Delsarte–Yudin and Cohn–Woo three-point bounds for 65 particles on the sphere S⁵ with the softened repulsion 1/(r² + 1)³

N = 65 classical particles lie on the unit sphere in ℝ⁶, and r is the chord between two. The energy E sums 1/(r² + 1)³ over all 2080 pairs, and E₀ is its minimum.

Bounds are rounded outwards (lower ones down, upper ones up). The percentages that pairs and triples leave or close come from the printed bounds.

With t = x·y = 1 − r²/2, a pair has f(t) = 1/(3 − 2t)³. The zonal polynomials of S⁵ are P₁ = t, P₂ = (6t² − 1)/5, P₃ = (8t³ − 3t)/5, P₄ = (80t⁴ − 48t² + 3)/35, P₅ = (24t⁵ − 20t³ + 3t)/7, P₆ = (112t⁶ − 120t⁴ + 30t² − 1)/21, … By the addition theorem, each structure factor S_k = 1 + (2/65) Σ_pairs P_k(t) is a sum of squares. For h = Σ c_k P_k,
E = 2112.5 c₀ − 32.5 h(1) + Σ_pairs (f − h) + 32.5 Σ_(k≥1) c_k S_k,
so E₀ ≥ 2112.5 c₀ − 32.5 h(1) if h ≤ f and c₁, c₂, … ≥ 0.

Where should h touch f? The uniform moments are ⟨t^j⟩ = 0, 1/6, 0, 1/16, 0, 1/32, … If S₁ to S_m vanished, a particle's 64 partners would have Σ t^j = 65⟨t^j⟩ − 1 = −1, 59/6, −1, 49/16, −1, 33/32, … up to j = m. Rule m, the Gauss or Radau quadrature for these sums, puts w partners at each root t of a polynomial. As f's derivatives are nonnegative, its Hermite interpolant there is an h ≤ f. Each has c_k ≥ 0, and proves E₀ ≥ 32.5 Σ w f. The last column is the rule's own 1 + Σ w P_(m+1)(t), which no real configuration can make negative. All entries are calculated from the unrounded t and w.
m | polynomial | t (w) | f(t) | lower bound | S_(m+1)
1 | 64t + 1 | −0.016 (64) | 0.03590 | 74.6 | −12
2 | (t + 1)(378t − 53) | −1 (8.75), 0.140 (55.25) | 0.008000, 0.04972 | 91.5 | −12
3 | 348t² + 30t − 53 | −0.436 (29.76), 0.350 (34.24) | 0.01723, 0.08209 | 108.01 | −3.4
4 | (t + 1)(424t² − 46t − 53) | −1 (1.97), −0.303 (34.35), 0.412 (27.67) | 0.008000, 0.02131, 0.09704 | 111.57 | −2.5
5 | 304t³ + 120t² − 84t − 15 | −0.691 (9.1), −0.157 (32.12), 0.454 (22.79) | 0.01188, 0.02746, 0.1092 | 113.011 | 0.86
At m = 6 the rule needs w = −2.6 at t = −1. Rule 5 has S₇ = 3.5, S₈ = 1.1, S₉ = −0.86, S₁₀ = 1.1, S₁₁ = 1.5. Imposing S_k ≥ 0 up to k = 20 gives 113.111.

For an explicit h of degree 5, round the nodes to −0.7, −0.7, −0.15, −0.15, 0.45, 0.45 (doubled where h is tangent). Calculated unrounded and shown to 6 decimals, f's divided differences are
order 0: 0.011739, 0.011739, 0.027826, 0.027826, 0.10798, 0.10798
order 1: 0.016008, 0.029249, 0.050594, 0.133589, 0.308513
order 2: 0.024075, 0.038808, 0.138325, 0.291541
order 3: 0.026786, 0.086537, 0.25536
order 4: 0.051957, 0.146803
order 5: 0.082474
h = 0.011739 + 0.016008(t + 0.7) + 0.024075(t + 0.7)² + 0.026786(t + 0.7)²(t + 0.15) + 0.051957(t + 0.7)²(t + 0.15)² + 0.082474(t + 0.7)²(t + 0.15)²(t − 0.45)
= 0.036874 + 0.072023t + 0.094157t² + 0.128928t³ + 0.15505t⁴ + 0.082474t⁵
= 0.062258 + 0.135834 P₁ + 0.155989 P₂ + 0.123535 P₃ + 0.067834 P₄ + 0.024055 P₅.
Here f − h = (t + 0.7)²(t + 0.15)²(t − 0.45)² f⁽⁶⁾(ξ)/720 ≥ 0, h(1) = 0.56951 and E₀ ≥ 113.01.

Could real particles follow rule 5? Call its shells A, B, C. The polynomials ℓ_a = Σ ℓ_ak P_k that are 1 on shell a and 0 on the others are 0.1559 − 0.485 P₁ + 1.3632 P₂, 0.4505 − 0.7277 P₁ − 2.5541 P₂, 0.3936 + 1.2127 P₁ + 1.191 P₂. Sums of their products would be uniform averages, so a pair in shell c, at t, would carry 65 Σ ℓ_ak ℓ_bk P_k(t)/n_k − ℓ_a(1)δ_bc − ℓ_b(1)δ_ac triangles with the other sides a and b, where n_k = 1, 6, 20 counts harmonics. The table uses the unrounded t and ℓ, and takes each triangle on one of its sides.
ab on c | Gram determinant | count
AA on A | −1.094 | 0.004
AB on A | −0.131 | 0.529
AC on A | 0.272 | 7.564
BB on A | 0.439 | 17.144
BC on A | 0.39 | 14.444
CC on A | −0.174 | 0.778
BB on B | 0.918 | 14.344
BC on B | 0.767 | 11.917
CC on B | 0.499 | 6.778
CC on C | 0.569 | 11.922
The count is positive, although a negative determinant forbids the triangle, for AA on A, AB on A and CC on A.

For three distinct particles x, y, z let u = x·y, v = x·z, p = y·z − uv and q = (1 − u²)(1 − v²). The zonal polynomials of the azimuths about x become Q₀ = 1, Q₁ = p, Q₂ = (5p² − q)/4, Q₃ = (7p³ − 3pq)/4, Q₄ = (21p⁴ − 14p²q + q²)/8, Q₅ = (33p⁵ − 30p³q + 5pq²)/8, … Averaged over triples, M_k[i, j] = 63⟨u^i v^j Q_k⟩ + ⟨u^(i+j) (1 − u²)^k⟩ is positive semidefinite, by the same addition theorem, and the Gram determinant requires q ≥ p². A semidefinite program adds this up to total degree D, and interval arithmetic verifies its bound.
D | moments | nearest shells t (w) with w > 0.06, uncertified | lower bound | seconds
10 | 66 | −0.74 (5.9), −0.41 (10), −0.1 (26.1), 0.46 (21.9) | no gain | 0.4
12 | 101 | −0.74 (5.9), −0.41 (10), −0.1 (26.1), 0.46 (21.9) | no gain | 0.96
14 | 146 | …, −0.45 (3.9), −0.35 (7.3), −0.09 (24.8), 0.31 (0.5), 0.46 (21.5) | 113.120 | 8.5
16 | 203 | …, −0.4 (9.2), −0.14 (17.4), −0.03 (9.4), 0.26 (0.5), 0.46 (21.4) | 113.140 | 12

The best of 1000 numerical descents has, numerically, 13 kinds of site, with t from −0.93 to 0.681. Its verified energy gives 113.140 ≤ E₀ ≤ 113.427. Random positions average 135.71, so the correlation energy (the amount that the upper bound saves) is 22.28. Pairs alone leave 1.4% of the correlation energy. Triples close 0% of that at D = 10, 0% at D = 12, 2.8% at D = 14 and 9.2% at D = 16, leaving 1.3%.

At D = 16 the gain over pairs (uncertified) falls to 91% without q ≥ p², 90% without M₀, 27% without M₁, 16% without M₂, 17% without M₃, 60% without M₄ and 47% without M₅. These tests don't cover the other constraints. S₁ to S₉ are 0, 0.00014, 0, 0.0020, 0, 1.2, 2.9, 1.0, 0.053 in the relaxed optimum (where 0 means under 10⁻⁴) and 7.2×10⁻⁸, 0.00020, 0.00061, 0.015, 0.023, 1.6, 2.4, 0.76, 0.47 in the trial. On the trial, the certificate's slack comes from M₅ (31%), penalized triangles (21%), M₄ (17%), M₃ (14%), M₂ (8%) and smaller terms (9%).